Quantum Max Cut on a 2×6 grid, with weights

On 12 qubits, hᵢⱼ = (1 − SWAPᵢⱼ)/2 projects on a singlet. Bound the top eigenvalue λ of Σ w hᵢⱼ over the 16 edges:
w = 2 on 1–2, 2–3, 3–9, 4–5, 4–10, 5–6, 6–12, 7–8, 8–9, 10–11, 11–12
w = 1 on 1–7, 2–8, 3–4, 5–11, 9–10

Bounds are rounded outwards (lower ones down, upper ones up). Percentages come from the printed bounds, and the share of λ that the matching achieves is rounded down.

Any state's score bounds λ from below. A maximum cut, {1,3,5,8,10,12} | {2,4,6,7,9,11}, takes every edge, and scores 27/2 as a product state. Singlets on the matching 1–2, 3–9, 4–5, 6–12, 7–8, 10–11 leave 1/4 on the other edges, and score 12 + 15/4 = 15.75.

From above, a star of d edges has Σh ≤ (d+1)/2, so the positive parts of 2⟨h⟩ − 1 form a fractional matching. Its dual, yᵢ + yⱼ ≥ w with y = 2 on {2,4,6,11} and 1 on {3,7,8,9} (0 elsewhere), gives λ ≤ (27 + 12)/2 = 19.5.

Squares of Hermitian operators are nonnegative, and expand by h² = h and {hᵢⱼ, hᵢₖ} = (hᵢⱼ + hᵢₖ − hⱼₖ)/2. Images are under (1 7)(2 8)(3 9)(4 10)(5 11)(6 12).
  (7 − 5h₁,₂ − 4h₁,₇)² = 49 − 35h₁,₂ − 30h₁,₇ − 10h₂,₇, weight 9, 2 images
  (10 − 7h₁,₂ − 5h₂,₃ − 2h₂,₈)² = 100 − 66.5h₁,₂ − 52.5h₂,₃ − 24h₂,₈ − 17.5h₁,₃ − 7h₁,₈ − 5h₃,₈, weight 12, 2 images
  (9 − 5h₂,₃ − 2h₃,₄ − 6h₃,₉)² = 81 − 45h₂,₃ − 21h₃,₄ − 51h₃,₉ − 5h₂,₄ − 15h₂,₉ − 6h₄,₉, weight 11, 2 images
  (7 − 2h₃,₄ − 4(h₄,₅ + h₄,₁₀))² = 49 − 16h₃,₄ − 28(h₄,₅ + h₄,₁₀) − 4(h₃,₅ + h₃,₁₀) − 8h₅,₁₀, weight 20, 2 images
  (8 − 5(h₄,₅ + h₅,₆) − 2h₅,₁₁)² = 64 − 37.5(h₄,₅ + h₅,₆) − 18h₅,₁₁ − 12.5h₄,₆ − 5(h₄,₁₁ + h₆,₁₁), weight 15, 2 images
  (3 − 2(h₅,₆ + h₆,₁₂))² = 9 − 6(h₅,₆ + h₆,₁₂) − 2h₅,₁₂, weight 93, 2 images
The weighted sum is ≥ 0, with constant 2×9×49 + 2×12×100 + 2×11×81 + 2×20×49 + 2×15×64 + 2×93×9 = 10618. Dropping non-edges, each coefficient of −h should reach 561w:
  1–2, 7–8: 9×35 + 12×66.5 = 1113, short by 9 each
  1–7: 2×9×30 = 540, short by 21
  2–3, 8–9: 12×52.5 + 11×45 = 1125
  2–8: 2×12×24 = 576
  3–4, 9–10: 11×21 + 20×16 = 551, short by 10 each
  3–9: 2×11×51 = 1122
  4–5, 10–11: 20×28 + 15×37.5 = 1122.5
  4–10: 2×20×28 = 1120, short by 2
  5–6, 11–12: 15×37.5 + 93×6 = 1120.5, short by 1.5 each
  5–11: 2×15×18 = 540, short by 21
  6–12: 2×93×6 = 1116, short by 6
Since h ≤ 1, λ ≤ (10618 + 91)/561 < 19.0892.

Diagonalization certifies 18.22149 ≤ λ ≤ 18.22150. Measured from the lower end, the stars are 7.0% off and these squares 4.8%. At level k of a hierarchy, a semidefinite program finds the best sum of squares of degree-k polynomials in Paulis or swaps:
  Pauli level 1 (36 moments): λ ≤ 27.0001, 48% off
  swap level 1 (801 moments, 0.3 s): λ ≤ 18.3347, 0.62% off
  Pauli level 2 (801 moments, 0.7 s): λ ≤ 18.2340, 0.069% off
  swap level 1 plus products of two edges (2683 moments, 9 s): λ ≤ 18.22152, <0.001% off

Uncertified ⟨h⟩ at swap level 1 (in brackets, the top eigenstate), for one edge of each symmetry class: 0.79 (0.80) on 1–2, 0.65 (0.63) on 1–7, 0.62 (0.61) on 2–3, 0.52 (0.51) on 2–8, 0.47 (0.42) on 3–4, 0.77 (0.78) on 3–9, 0.67 (0.67) on 4–5, 0.74 (0.75) on 4–10, 0.71 (0.69) on 5–6, 0.57 (0.58) on 5–11, 0.74 (0.76) on 6–12.

Total spin 6 scores 0. For each lower total spin S, the top eigenvalue, and its bound from swap level 1 with ⟨hS²⟩ = S(S+1)⟨h⟩ imposed:
  S = 5, irrep [11,1], dimension 12 − 1 = 11: 4.772; bound 4.886
  S = 4, irrep [10,2], dimension 66 − 12 = 54: 9.065; bound 9.490
  S = 3, irrep [9,3], dimension 220 − 66 = 154: 12.492; bound 13.234
  S = 2, irrep [8,4], dimension 495 − 220 = 275: 15.387; bound 15.956
  S = 1, irrep [7,5], dimension 792 − 495 = 297: 17.074; bound 17.617
  S = 0, irrep [6,6], dimension 924 − 792 = 132: 18.221; bound 18.330
Only S = 0 has a bound reaching λ.

By the printed squares alone, the matching achieves 15.75/19.0892 ≥ 82.5% of λ.